The ground-state spin of V₈Cr₄ as a 12-site fragment of the triangular lattice

Sites 1, 3, 4, 6, 7, 8, 9, 12 are V⁴⁺ (s = 1/2); sites 2, 5, 10, 11 are Cr³⁺ (s = 3/2). H = Σ J Sᵢ·Sⱼ over 16 bonds (model values, cm⁻¹):
J = 60 on 1–7, 3–4, 3–8, 4–8, 6–9
J = 20 on 1–2, 2–3, 2–7, 4–5, 5–6, 5–9, 8–10, 8–11, 10–12, 11–12
J = 10 on 10–11
Without diagonalizing, which total spin from 0 to 10 has the least energy E(S)? M is the total Sᶻ.

Bounds are rounded outwards (lower ones down, upper ones up). Differences and the percentage come from the printed bounds.

Lieb–Mattis fails on the loop 1–2–7–1, with its 3 antiferromagnetic bonds. A best collinear state turns 2, 4, 6, 10, 11 down and frustrates 1–7, 3–8, 5–9, 10–11, for an energy −247.5 + 2×67.5 = −112.5 and |M| = 1. Others tie with it at |M| = 0, 2 and 3. A matrix-product state certifies E(0) ≤ −234.22. Any sector with a lower bound above that is out.

Split H − 70M into solvable pieces, whose minima add up to a lower bound. S(A) sums the spins on the sites A, and a ⊗ b → c gives the sizes of two spins and of their sum. M′ is a piece's own M:
  40 S₁·S₇ − 40M′ is least at 1/2 ⊗ 1/2 → 0: 40×(−0.75) − 40×0 = −30; likewise S₆·S₉
  20 S₂·S₃ − 40M′ is least at 3/2 ⊗ 1/2 → 1: 20×(−1.25) − 40×1 = −65; likewise S₄·S₅
  4 S₃·S₄ − 4M′ is least at 1/2 ⊗ 1/2 → 0: 4×(−0.75) − 4×0 = −3
  10 S₁₀·S₁₂ − 20M′ is least at 3/2 ⊗ 1/2 → 1: 10×(−1.25) − 20×1 = −32.5; likewise S₁₁·S₁₂
  4 S₈·S(3,4,10,11) is least at 1/2 ⊗ 4 → 7/2: 4×(−2.5) = −10
  10 S(1,2,7)² − 30M′ is least at spin 1/2: 10×0.75 − 30×(1/2) = −7.5; likewise S(5,6,9)²
  28 S(3,4,8)² − 26M′ is least at spin 1/2: 28×0.75 − 26×(1/2) = 8
  4 S(8,10,11)² − 20M′ is least at spin 3/2: 4×3.75 − 20×(3/2) = −15
  S(10,11,12)² − 6M′ is least at spin 5/2: 8.75 − 6×(5/2) = −6.25
  8 S(8,12)·S(10,11) − 24M′ is least at 1 ⊗ 3 → 2: 8×(−4) − 24×2 = −80
Bonds in several pieces get their full J: 40 + 20 = 60 on 1–7; 56 + 4 = 60 on 3–4, 3–8; 2×8 + 4 = 20 on 8–10; 8 + 2 = 10 on 10–11; 10 + 8 + 2 = 20 on 10–12 (and bonds equivalent by symmetry). The pieces' fields total 40 + 30 = 70 on 1, 2, 5, 6, 7, 9; 40 + 26 + 4 = 70 on 3, 4; 26 + 24 + 20 = 70 on 8; 24 + 2×20 + 6 = 70 on 10, 11, 12. Subtract the squares' s(s+1) terms, 209.25. The sum is −2×30 − 2×65 − 3 − 2×32.5 − 10 − 2×7.5 + 8 − 15 − 6.25 − 80 − 209.25 = −585.5, so at M = S, E(S) ≥ −585.5 + 70S. That reaches −234.22 at S ≈ 5.02, and excludes S ≥ 6.

A moment bound minimizes ⟨H⟩ requiring only ⟨O†O⟩ ≥ 0 for spin polynomials O of a given degree (at degree 3, scalars and vectors on connected sites), and that S² acts as S(S+1) in the moments used. Optimality adds two facts about a sector's lowest state: ⟨[H, Sᵢ·Sⱼ×Sₖ]⟩ = 0, and ⟨[O, [H, O]]⟩ ≥ 0 for O = Σ c Sᵢ·Sⱼ. Certified bounds on E(S) (costs are for S = 0), with a dash where one wasn't run:
S | multiplets | degree 1 (23 moments, <0.1 s) ≥ | degree 2 (369, 0.3 s) ≥ | + optimality (369, 0.6 s) ≥ | + degree 3 (642, 1 s) ≥ | trial ≤
0 | 604 | −342.82 | −236.43 | −236.26 | −235.47 | −234.22
1 | 1606 | −347.06 | −236.23 | −235.83 | −234.59 | −233.01
2 | 2098 | −344.06 | −234.08 | – | – | –
3 | 2024 | −334.77 | −229.30 | – | – | –
4 | 1560 | −318.47 | −219.33 | – | – | –
5 | 979 | −293.65 | −200.88 | – | – | –
The spins not listed are already excluded.

Degree 1 removes none; degree 2 removes S = 2 to 5; optimality removes none; degree 3 removes none. E(0) is enclosed to 1.25 cm⁻¹ (0.53% of 234.22). The bounds don't decide between S = 0 and 1. The trial energy for S = 1 is 1.21 cm⁻¹ above that for 0, and E(1) is enclosed to 1.58.

Uncertified, symmetrized ⟨Sᵢ·Sⱼ⟩ at S = 0 in the last relaxation (trial state in brackets), for one bond of each symmetry class: 0.00 (0.00) on 1–2, −0.75 (−0.75) on 1–7, −1.08 (−1.09) on 2–3, −0.26 (−0.22) on 3–4, −0.18 (−0.19) on 3–8, −0.56 (−0.67) on 8–10, −1.80 (−0.75) on 10–11, −0.63 (−0.75) on 10–12.